Anharmonic zero-point energy of thiophosgene

In dimensionless normal coordinates q ∈ ℝ⁶, without rotational and Coriolis terms, model thiophosgene (SMILES S=C(Cl)Cl) by H = Σωᵢ(pᵢ² + qᵢ²)/2 + V₃ + V₄ + 0.03Σqᵢ⁶, with pᵢ = −i∂ᵢ. In cm⁻¹, ω₁ = 1139 (C–S stretch), ω₂ = 764 (C–Cl stretch), ω₃ = 497 (C–Cl stretch), ω₄ = 488 (bend), ω₅ = 304 (bend) and ω₆ = 295 (bend), and

V₃ = −50(q₁³ + q₁²q₃) + 93q₁q₂² + 14q₁q₃² + 17q₁q₃q₆ + 20q₁q₄² + 10q₁q₅² − 80q₂²q₃ + 41q₂q₃q₅ − 13q₃³ + 13q₃q₄² − 6.9q₃q₅² + 5.5q₅²q₆ − 4q₆³,
V₄ = 3.9q₁⁴ + 0.88q₁²q₂² + 1.7q₁²q₃² − 8.4q₁²q₄² − 3.5q₁²q₅² − 0.13q₁²q₆² − 15q₁q₂²q₃ + 2.2q₂⁴ + 7.6q₂²q₃² − 4q₂²q₄² + 1.5q₂²q₅² − 2.2q₂²q₆² + 0.45q₃⁴ − 1.9q₃²q₄² + 0.16q₃²q₅² − 0.17q₃²q₆² + 0.4q₄⁴ + 0.12(q₄²q₅² + q₅⁴) + 0.15q₆⁴.

These are the leading terms, rounded, of a fit to B3LYP/def2-TZVPP gradients, and the sextic wall is added by hand. Bound the lowest eigenvalue E. All claims are about this model, not about experiment.

Bounds, including any figure marked "at least", are rounded outwards (lower ones down, upper ones up), and the threshold for t is rounded up. Widths and percentages come from the printed numbers.

The wall is needed. Without it, the potential along q = t(1, 0, 0, 1, 0, 0) is 813.5t² − 30t³ − 4.1t⁴, negative beyond t = 10.9, so a wave packet moved out there has arbitrarily low energy.

The harmonic ground state has energy 1743.5, plus ¾(3.9 + 2.2 + 0.45 + 0.4 + 0.12 + 0.15) + ¼(0.88 + 1.7 − 8.4 − 3.5 − 0.13 + 7.6 − 4 + 1.5 − 2.2 − 1.9 + 0.16 − 0.17 + 0.12) = 3.33 from V₄ and 0.3375 from the wall. So E ≤ 1747.1675. At second order, V₃'s mean slopes lower this by 6.5²/2278 + 81.45²/994 + 3.25²/590 = 6.711, and its three-quantum states by 2.759 (0.811 from q₁q₂²). The result, 1737.698, is no bound.

For polynomials Wᵢ(q), ‖(∂ᵢ + Wᵢ)ψ‖² ≥ 0 says that pᵢ² ≥ ∂ᵢWᵢ − Wᵢ². So E ≥ L if the potential plus Σωᵢ(∂ᵢWᵢ − Wᵢ²)/2 − L is a sum of squares. A semidefinite program finds W and Gram matrices of sizes 36, 26, 14 and 8, which are then made exact and checked. The slack is the distance from L to the best upper bound, 1737.808, relative to the 9.36 by which the harmonic state lies above that.

terms in Wᵢ | coefficients | L | slack | time
linear | 17 | 1072.7 | 7110% | 700 ms
linear, and qᵢ², qᵢ³ | 26 | 1545.6 | 2050% | 500 ms
any quadratic (without qᵢ³) | 62 | 1480.7 | 2750% | 700 ms
cubic in qᵢ and one other mode | 102 | 1713.4 | 261% | 700 ms
any cubic | 174 | 1736.81 | 11% | 1.3 s

Ritz's method gives E ≤ 1740.53 with up to 2 quanta (28 states), 1737.83 with up to 4 quanta (210 states), 1737.809 with up to 6 quanta (924 states) and 1737.808 with up to 10 quanta (8008 states).

The last certificate's largest terms are

W₁ ≈ 0.998q₁ − 0.044q₁² − 0.034q₁q₃ + 0.025q₂²
W₂ ≈ 1.001q₂ − 0.087q₂q₃ + 0.084q₁q₂ + 0.016q₃q₅
W₃ ≈ 0.999q₃ − 0.129 − 0.026q₃² − 0.025q₂²
W₄ ≈ 0.996q₄ + 0.02q₁q₄ + 0.017q₃q₄ − 0.009q₁²q₄
W₅ ≈ 0.997q₅ + 0.071q₂q₃ − 0.036q₁q₂ − 0.016q₃q₅
W₆ ≈ q₆ − 0.014q₆² + 0.013q₁q₃ + 0.006q₅²

To first order, 93q₁q₂² calls for 2·93/2667 = 0.070 as the coefficient of q₁q₂ in W₂; the optimum has 0.084. The dual program is a relaxation: it minimizes the energy over moments of q that obey just these inequalities. The next table gives the fall in L when one Wᵢ alone is kept linear, and uncertified moments for linear W / cubic W / the best Ritz state.

mode | loss | ⟨q⟩ | ⟨q²⟩ | ⟨q⁴⟩
1 (1139) | 85 | −0.017 / 0.006 / 0.006 | 0.862 / 0.505 / 0.504 | 50.98 / 0.70 / 0.77
2 (764) | 36 | 0 | 0.929 / 0.508 / 0.508 | 53.02 / 0.63 / 0.78
3 (497) | 18 | 0.024 / 0.164 / 0.164 | 0.721 / 0.533 / 0.531 | 36.86 / 0.79 / 0.85
4 (488) | 0.25 | 0 | 1.123 / 0.504 / 0.504 | 81.41 / 0.77 / 0.76
5 (304) | 0.23 | 0 | 0.789 / 0.503 / 0.503 | 31.40 / 0.76 / 0.76
6 (295) | 4.1 | 0.001 / 0.011 / 0.011 | 0.596 / 0.502 / 0.501 | 21.17 / 0.75 / 0.75

Of the first row's slack, the second row (one-mode terms) removes 71%, and the fourth (those and pairs of modes) 96%. For this model of thiophosgene, 1736.81 ≤ E ≤ 1737.808, a width of 0.057% of E. The harmonic value 1743.5 is too high by at least 5.6, and the second-order one is not excluded. With the wall raised from 0.03, the same methods give [1737.65, 1738.53] (width 0.88) at 0.09 and [1739.3, 1741.0] (width 1.7) at 0.3.

Gaps and ratios use the printed bounds unless stated. Intermediate decimals and uncertified values are each rounded from full precision. The final lower bound is the row 'any cubic', and needs its whole certificate, not just the terms printed.